Limits on short-range order in an alloy on the simple cubic lattice

The infinite simple cubic lattice consists of the integer points (x, y, z), with metric R² = x² + y² + z². A fraction θ of the sites hold solute atoms (n = 1), and the rest host atoms (n = 0). Each symmetry class of pairs has a mean P = ⟨nᵢnⱼ⟩ and a Warren–Cowley parameter α = (P − θ²)/(θ − θ²).

class | R² | example | pairs per site
1 | 1 | (0,0,0) to (1,0,0) | 3
2 | 2 | (0,0,0) to (1,1,0) | 6
4 | 4 | (0,0,0) to (2,0,0) | 3

Bound α₄ from both sides, over all arrangements with (θ, α₁, α₂) = (1/2, 0.35, 0.2), (2/5, −0.5, 0.35), (2/5, −0.35, 0.7), (1/2, 0, −0.3), (1/4, −0.1, 0), (1/2, 0.05, −0.25), (1/3, −0.3, −0.1), (1/4, −0.25, −0.25) or (1/3, 0.35, −0.1).

An inequality that holds in every state of a small cluster can be averaged over all the cluster's symmetry images. That makes it a linear constraint on the moments (θ, P₁, P₂, P₄) in any configuration, periodic or not. Below, a, b, c, … are the values on a cluster's sites, in order, and brackets give the classes of their pairs. Coexisting domains of periodic structures attain any weighted mean of their moments.

For (1/2, 0.35, 0.2), P = (1 + α)/4.
Trivially P₁ ≥ 0, so α₁ ≥ −1. Let I be solute atoms only where x + y + z ≡ 0 mod 2 (2-site cell, rock-salt order), with moments (1/2, 0, 1/2, 1/2). Pure I attains it.
On the pair a (0,0,0), b (1,0,0) [in class 1], L₁ = ⟨b(1−a)⟩ = θ − P₁ ≥ 0.
P₁ = θ − L₁ ≤ 1/2, so α₁ ≤ 1. Let II be the pure host, with moments (0, 0, 0, 0). Let III be the pure solute, with moments (1, 1, 1, 1). The mixture (1/2) II + (1/2) III attains it.

Now fix α₁ = 0.35, so that P₁ = 27/80.
On the right triangle a (0,0,0), b (1,0,0), c (0,1,0) [ab, ac in class 1; bc in 2], the integer N = b+c−a has ⟨N⟩ = θ and ⟨N²⟩ = 3θ − 4P₁ + 2P₂, so N(N−1) ≥ 0 gives L₂ = θ − 2P₁ + P₂ ≥ 0.
P₂ = 2P₁ + L₂ − θ ≥ 7/40, so α₂ ≥ −3/10. Let IV be solute atoms only where z ≡ 0 mod 2 (2-site cell, space group P4/mmm), with moments (1/2, 1/3, 1/6, 1/2). The mixture (1/80) II + (39/40) IV + (1/80) III attains it.
On (0,0,0), (1,1,0) [in class 2], L₃ = ⟨a(1−b)⟩ = θ − P₂ ≥ 0.
P₂ = θ − L₃ ≤ 1/2, so α₂ ≤ 1. The mixture (27/80) II + (13/40) I + (27/80) III attains it.

Now fix α₂ = 0.2, so that P₁ = 27/80 and P₂ = 3/10.
On (0,0,0), (1,0,0), (2,0,0) [ab, bc in 1; ac in 4], (a−b+c)(a−b+c−1) ≥ 0 gives L₄ = θ − 2P₁ + P₄ ≥ 0.
P₄ = 2P₁ + L₄ − θ ≥ 7/40, so α₄ ≥ −3/10. Let V be solute atoms only at (0,0,0), (3,0,0), (0,3,0), (1,1,1), (2,1,1), (1,2,1), (1,1,2), (0,0,3), with periods (2,2,2), (2,−2,2), (−2,2,2) (32-site cell, space group Im-3m), with moments (1/4, 1/8, 1/16, 0). Let VI be solute atoms only where x + y − z ≡ 0, 1 mod 4 (4-site cell, space group R-3m), with moments (1/2, 1/4, 1/4, 0). Let VII be solute atoms only where y − z ≡ 0, 1 mod 4 (4-site cell, space group Pmma), with moments (1/2, 1/3, 1/4, 1/6). The mixture (4/15) V + (7/20) VI + (1/4) VII + (2/15) III attains it.
On (0,0,0), (2,0,0) [in class 4], L₅ = ⟨b(1−a)⟩ = θ − P₄ ≥ 0.
P₄ = θ − L₅ ≤ 1/2, so α₄ ≤ 1. Let VIII be solute atoms only where y + z ≡ 0 mod 2 (2-site cell, space group P4/mmm), with moments (1/2, 1/6, 1/6, 1/2). The mixture (1/5) II + (3/8) VIII + (9/40) IV + (1/5) III attains it. These bounds on α₄ span 65% of a lone pair's range, −1 to 1.

For (2/5, −0.5, 0.35), P = (4 + 6α)/25, so P₁ = 1/25 and P₂ = 61/250.
On the sites of L₄, (a+b+c−1)(a+b+c−2) ≥ 0 gives L₆ = 1 − 3θ + 2P₁ + P₄ ≥ 0.
P₄ = 3θ + L₆ − 1 − 2P₁ ≥ 3/25, so α₄ ≥ −1/6. Let IX be solute atoms only where x + y − z ≡ 0 mod 3 (3-site cell, space group P-3m1), with moments (1/3, 0, 1/6, 0). Let X be solute atoms only where 2x + 2y + z ≡ 0, 1 mod 4 (4-site cell, space group I4/mmm), with moments (1/2, 1/12, 1/3, 1/3). The mixture (3/5) IX + (14/125) I + (24/125) X + (12/125) VI attains it.
P₄ = θ − L₅ ≤ 2/5, so α₄ ≤ 1. Let XI be solute atoms only at (0,0,0), with periods (1,1,1), (1,−1,1), (−1,1,1) (4-site cell, space group Im-3m), with moments (1/4, 0, 0, 1/4). The mixture (6/125) II + (38/125) XI + (51/125) I + (6/25) VIII attains it. These bounds on α₄ span 70% of a lone pair's range, −2/3 to 1.

For (2/5, −0.35, 0.7), P = (4 + 6α)/25, so P₁ = 19/250 and P₂ = 41/125.
On (0,0,0), (2,0,0), (1,1,0) [ac, bc in 2; ab in 4], (a+b−c)(a+b−c−1) ≥ 0 gives L₇ = θ − 2P₂ + P₄ ≥ 0.
P₄ = 2P₂ + L₇ − θ ≥ 32/125, so α₄ ≥ 2/5. The mixture (51/250) II + (63/125) I + (36/125) VI + (1/250) III attains it.
P₄ = θ − L₅ ≤ 2/5, so α₄ ≤ 1. The mixture (6/25) II + (63/125) I + (27/125) VIII + (1/25) III attains it. These bounds on α₄ span 36% of a lone pair's range, −2/3 to 1. They rule out α₄ = 0.

For (1/2, 0, −0.3), P = (1 + α)/4, so P₁ = 1/4 and P₂ = 7/40.
On a (0,−1,0), b (−1,0,0), c (1,0,0), d (0,1,0), e (0,0,1) [ab, ac, ae, bd, be, cd, ce, de in 2; ad, bc in 4], N = a+b+c+d+e has ⟨N⟩ = 5θ and ⟨N²⟩ = 5θ + 16P₂ + 4P₄, so (N−2)(N−3) ≥ 0 gives L₈ = 3 − 10θ + 8P₂ + 2P₄ ≥ 0.
P₄ = (10θ + L₈ − 3 − 8P₂)/2 ≥ 3/10, so α₄ ≥ 1/5. Let XII be solute atoms only where 2y + z ≡ 0, 1 mod 4 (4-site cell, space group Cmmm), with moments (1/2, 1/4, 1/6, 1/3). The mixture (9/10) XII + (1/10) VI attains it.
P₄ = θ − L₅ ≤ 1/2, so α₄ ≤ 1. The mixture (1/80) II + (21/40) VIII + (9/20) IV + (1/80) III attains it. These bounds on α₄ span 40% of a lone pair's range, −1 to 1. They rule out α₄ = 0.

For (1/4, −0.1, 0), P = (1 + 3α)/16, so P₁ = 7/160 and P₂ = 1/16.
Trivially P₄ ≥ 0, so α₄ ≥ −1/3. Let XIII be solute atoms only at (0,0,0), (2,1,0), (1,2,0), (1,0,1), (3,1,1), (0,2,1), (1,1,2), (0,1,3), with periods (2,2,2), (2,−2,2), (−2,2,2) (32-site cell, space group Ia-3d), with moments (1/4, 0, 1/16, 0). Let XIV be solute atoms only at (0,0,0), (0,0,1), with periods (1,0,1), (1,2,−1), (−1,2,1) (8-site cell, space group Cmcm), with moments (1/4, 1/12, 1/24, 0). The mixture (7/120) II + (8/15) XIII + (7/20) XIV + (7/120) VI attains it.
P₄ = θ − L₅ ≤ 1/4, so α₄ ≤ 1. The mixture (3/10) II + (2/5) XI + (3/80) I + (21/80) VIII attains it. These bounds on α₄ span 100% of a lone pair's range, −1/3 to 1.

For (1/2, 0.05, −0.25), P = (1 + α)/4, so P₁ = 21/80 and P₂ = 3/16.
On the centred octahedron a (0,0,−1), b (0,−1,0), c (−1,0,0), d (0,0,0), e (1,0,0), f (0,1,0), g (0,0,1) [ad, bd, cd, de, df, dg in 1; ab, ac, ae, af, bc, be, bg, cf, cg, ef, eg, fg in 2; ag, bf, ce in 4], N = a+b+c−d+e+f+g has ⟨N⟩ = 5θ and ⟨N²⟩ = 7θ − 12P₁ + 24P₂ + 6P₄, so (N−2)(N−3) ≥ 0 gives L₉ = 1 − 3θ − 2P₁ + 4P₂ + P₄ ≥ 0.
P₄ = 3θ + 2P₁ + L₉ − 1 − 4P₂ ≥ 11/40, so α₄ ≥ 1/10. The mixture (3/5) XII + (1/4) VI + (3/20) IV attains it.
P₄ = θ − L₅ ≤ 1/2, so α₄ ≤ 1. The mixture (1/32) II + (39/80) VIII + (9/20) IV + (1/32) III attains it. These bounds on α₄ span 45% of a lone pair's range, −1 to 1. They rule out α₄ = 0.

For (1/3, −0.3, −0.1), P = (1 + 2α)/9, so P₁ = 2/45 and P₂ = 4/45.
On the sites of L₉, N = a+b+c+2d+e+f+g has ⟨N⟩ = 8θ and ⟨N²⟩ = 10θ + 24P₁ + 24P₂ + 6P₄, so (N−2)(N−3) ≥ 0 gives L₁₀ = 1 − 5θ + 4P₁ + 4P₂ + P₄ ≥ 0.
P₄ = 5θ + L₁₀ − 1 − 4P₁ − 4P₂ ≥ 2/15, so α₄ ≥ 1/10. Let XV be solute atoms only where 3x + y + 2z ≡ 0, 1 mod 7 (7-site cell, space group P-1), with moments (2/7, 1/21, 1/21, 1/21). Let XVI be solute atoms only at (0,0,0), (2,1,0), (0,2,0), (2,0,1), (0,1,1), (0,0,2), with periods (1,1,1), (−1,3,−1), (−1,−1,3) (16-site cell, space group R3m), with moments (3/8, 1/16, 1/8, 1/8). The mixture (44/225) XI + (16/225) XIII + (7/75) XV + (16/25) XVI attains it.
P₄ = θ − L₅ ≤ 1/3, so α₄ ≤ 1. The mixture (1/45) II + (28/45) XI + (4/45) I + (4/15) VIII attains it. These bounds on α₄ span 60% of a lone pair's range, −1/2 to 1. They rule out α₄ = 0.

For (1/4, −0.25, −0.25), P = (1 + 3α)/16, so P₁ = 1/64 and P₂ = 1/64.
On the sites of L₉, N = a+b+c+d+e+f+g has ⟨N⟩ = 7θ and ⟨N²⟩ = 7θ + 12P₁ + 24P₂ + 6P₄, so (N−1)(N−2) ≥ 0 gives L₁₁ = 1 − 7θ + 6P₁ + 12P₂ + 3P₄ ≥ 0.
P₄ = (7θ + L₁₁ − 1 − 6P₁ − 12P₂)/3 ≥ 5/32, so α₄ ≥ 1/2. Let XVII be solute atoms only where 3x + y + 2z ≡ 0 mod 7 (7-site cell, space group R-3), with moments (1/7, 0, 0, 0). The mixture (7/64) XVII + (9/16) XI + (21/64) XV attains it.
P₄ = θ − L₅ ≤ 1/4, so α₄ ≤ 1. The mixture (3/32) II + (13/16) XI + (3/32) VIII attains it. These bounds on α₄ span 38% of a lone pair's range, −1/3 to 1. They rule out α₄ = 0.

For (1/3, 0.35, −0.1), P = (1 + 2α)/9, so P₁ = 17/90 and P₂ = 4/45.
On the sites of L₉, N = a+b+c−2d+e+f+g has ⟨N⟩ = 4θ and ⟨N²⟩ = 10θ − 24P₁ + 24P₂ + 6P₄, so (N−1)(N−2) ≥ 0 gives L₁₂ = 1 − θ − 12P₁ + 12P₂ + 3P₄ ≥ 0.
P₄ = (θ + 12P₁ + L₁₂ − 1 − 12P₂)/3 ≥ 8/45, so α₄ ≥ 3/10. Let XVIII be solute atoms only at (0,0,0), (0,0,3), with periods (1,0,0), (0,2,2), (0,2,−2) (8-site cell, space group Cmmm), with moments (1/4, 1/8, 1/24, 1/12). Let XIX be solute atoms only where 2y − z ≡ 0, 2 mod 5 (5-site cell, space group P2/m), with moments (2/5, 1/5, 1/10, 1/5). The mixture (4/15) XVIII + (16/45) V + (1/9) XIX + (4/15) IV attains it.
P₄ = θ − L₅ ≤ 1/3, so α₄ ≤ 1. Let XX be solute atoms only at (0,0,0), with periods (1,0,0), (0,2,0), (0,0,2) (4-site cell, space group P4/mmm), with moments (1/4, 1/12, 0, 1/4). The mixture (1/5) II + (2/15) XI + (2/15) XX + (8/15) IV attains it. These bounds on α₄ span 47% of a lone pair's range, −1/2 to 1. They rule out α₄ = 0.

The searches whose results were kept took 0.2 s, with candidate clusters and inequalities already listed.